⁴⁴Ca in the f7/2–p3/2–p1/2–f5/2 shell model with a Gaussian force

⁴⁴Ca is modelled as four neutrons outside an inert ⁴⁰Ca core, in the finite basis of the orbits 0f7/2, 1p3/2, 1p1/2 and 0f5/2 at ε = 0, 2.1, 4 and 6.5 MeV. They interact only through the force v exp(−r₁₂²/b²), for oscillator orbitals of length b, with v = −24 MeV in spin singlets and −6 MeV in triplets. Bound the ground-state energy E, the lowest of 565 levels.

Bounds are rounded outwards (lower ones down, upper ones up). Gaps come from the printed numbers, and each set of other percentages is rounded to sum to 100%, counting any unlisted rest.

Some diagonal elements of the interaction V, in MeV:
f7/2–f7/2, J = 0, 2, 4, 6: −1.77, −0.86, −0.46, −0.36
f7/2–p3/2, J = 2…5: −1.09, −0.33, −0.47, −0.22
f7/2–p1/2, J = 3, 4: −0.27, −0.63
p3/2–p3/2, J = 0, 2: −1.55, −0.61
p3/2–p1/2, J = 1, 2: −0.22, −1.01
p1/2–p1/2, J = 0: −0.88
Between J = 0 pairs in f7/2, p3/2, p1/2, f5/2, V ≈ [−1.77, −0.55, −0.35, −1.15; −0.55, −1.55, −0.94, −0.44; −0.35, −0.94, −0.88, −0.35; −1.15, −0.44, −0.35, −1.44].

Average over all determinants of (f7/2)⁴. Pair counts times means of the unrounded V are 6·(−0.531) for f7/2–f7/2. With Σε = 0, this centroid gives E ≤ −3.18.

H is the sum over 6 pairs of V + (ε₁ + ε₂)/3, whose lowest eigenvalues are at least −2.350 (J = 0), −1.358 (J = 2), −0.768 (J = 4) and −0.534 (J = 6). So E ≥ 6·(−2.350) ≥ −14.10. By Yang's bound one pair state holds at most 4·18/(2·20) = 9/5 pairs, so filling the multiplets gives E ≥ (9/5)·(−2.350) + (21/5)·(−1.358) ≥ −9.94.

Minimizing ⟨H⟩ over two-body density matrices that obey necessary conditions gives a lower bound. Coupled to good angular momentum, the matrix has 94 entries. D, Q and G require ⟨O†O⟩ ≥ 0 for O = aa, a†a† and a†a, and T1 and T2 require ⟨O†O + OO†⟩ ≥ 0 for a†a†a† and a†a†a, in blocks labelled by the rank of O. Where a row's optimum clearly violates a block not yet imposed, one is named.
conditions | blocks, largest size | E ≥ | gap | violated eigenvalue | time
D | 7, 8 | −14.096 | 437% | G(1): −0.80 | 30 ms
DQ | 14, 8 | −14.096 | 437% | G(1): −0.80 | 60 ms
DG | 15, 13 | −5.277 | 3.1% | T2(7/2): −0.0080 | 0.1 s
DQG | 22, 13 | −5.277 | 3.1% | T2(7/2): −0.0080 | 0.1 s
+T1 | 31, 28 | −5.277 | 3.1% | T2(7/2): −0.0080 | 0.4 s
+T2 | 41, 89 | −5.232 | 0.88% | – | 3 s
From above, Hartree–Fock (0.1 s) gives −3.949, seniority 0 (9 states, 9 ms) gives −5.169 and diagonalization (565 states, 20 ms) gives −5.214. So −5.232 ≤ E ≤ −5.214 MeV, with the lower bound from the +T2 row, whose own certificate isn't printed. Gaps to that upper bound are shares of 2.034 MeV, the trial state's gain below the centroid.

In the trial state, the DQG certificate's squares make up its gap of 0.063 MeV (D 57%, G 43%). Of its 8 G blocks, these matter most. Listed, from unrounded values, are the lowest eigenvalue at the DQ optimum, the MeV lost if the block is dropped, its squares' value in the trial state, and the main transitions in its leading square.
block | eigenvalue | loss | value | transitions
(1) | −0.80 | 0.65 | 0.01 | 57% f5/2→f7/2, 20% f5/2→f5/2, 15% f7/2→f7/2
(3) | −0.80 | 0.26 | 0.01 | 27% f5/2→f7/2, 20% p1/2→f7/2, 15% f5/2→p3/2
(5) | −0.80 | 0.18 | 0.002 | 46% p3/2→f7/2, 31% f5/2→f7/2, 11% f5/2→f5/2
(2) | −0.40 | 0.026 | 0.01 | 57% f5/2→f7/2, 22% p3/2→f7/2, 12% p1/2→p3/2

The orbits' occupations (uncertified), and the number of pairs in the fullest J = 0 state, with I the total spin:
optimum | f7/2 | p3/2 | p1/2 | f5/2 | pairs | ⟨I²⟩
DQ | 3.19 | 0.47 | 0.12 | 0.22 | 6.00 | −108.1
DQG | 3.86 | 0.09 | 0.01 | 0.04 | 1.47 | 0.02
+T1 | 3.86 | 0.09 | 0.01 | 0.04 | 1.47 | 0.02
+T2 | 3.88 | 0.08 | 0.01 | 0.03 | 1.51 | 0.02
Hartree–Fock | 3.94 | 0.05 | 0.001 | 0.01 | 0.49 | 12.2
seniority 0 | 3.89 | 0.07 | 0.01 | 0.03 | 1.53 | 0
diagonalization | 3.88 | 0.07 | 0.01 | 0.03 | 1.52 | 0

With ⟨H⟩ ≤ −5.21 added, the last rung proves that the lowest state has, on average, 3.80 to 3.94 nucleons in f7/2, 0.03 to 0.14 in p3/2, 0.00 to 0.04 in p1/2 and 0.01 to 0.06 in f5/2. So f7/2 holds at least 0.06 fewer than the 4 of simple filling.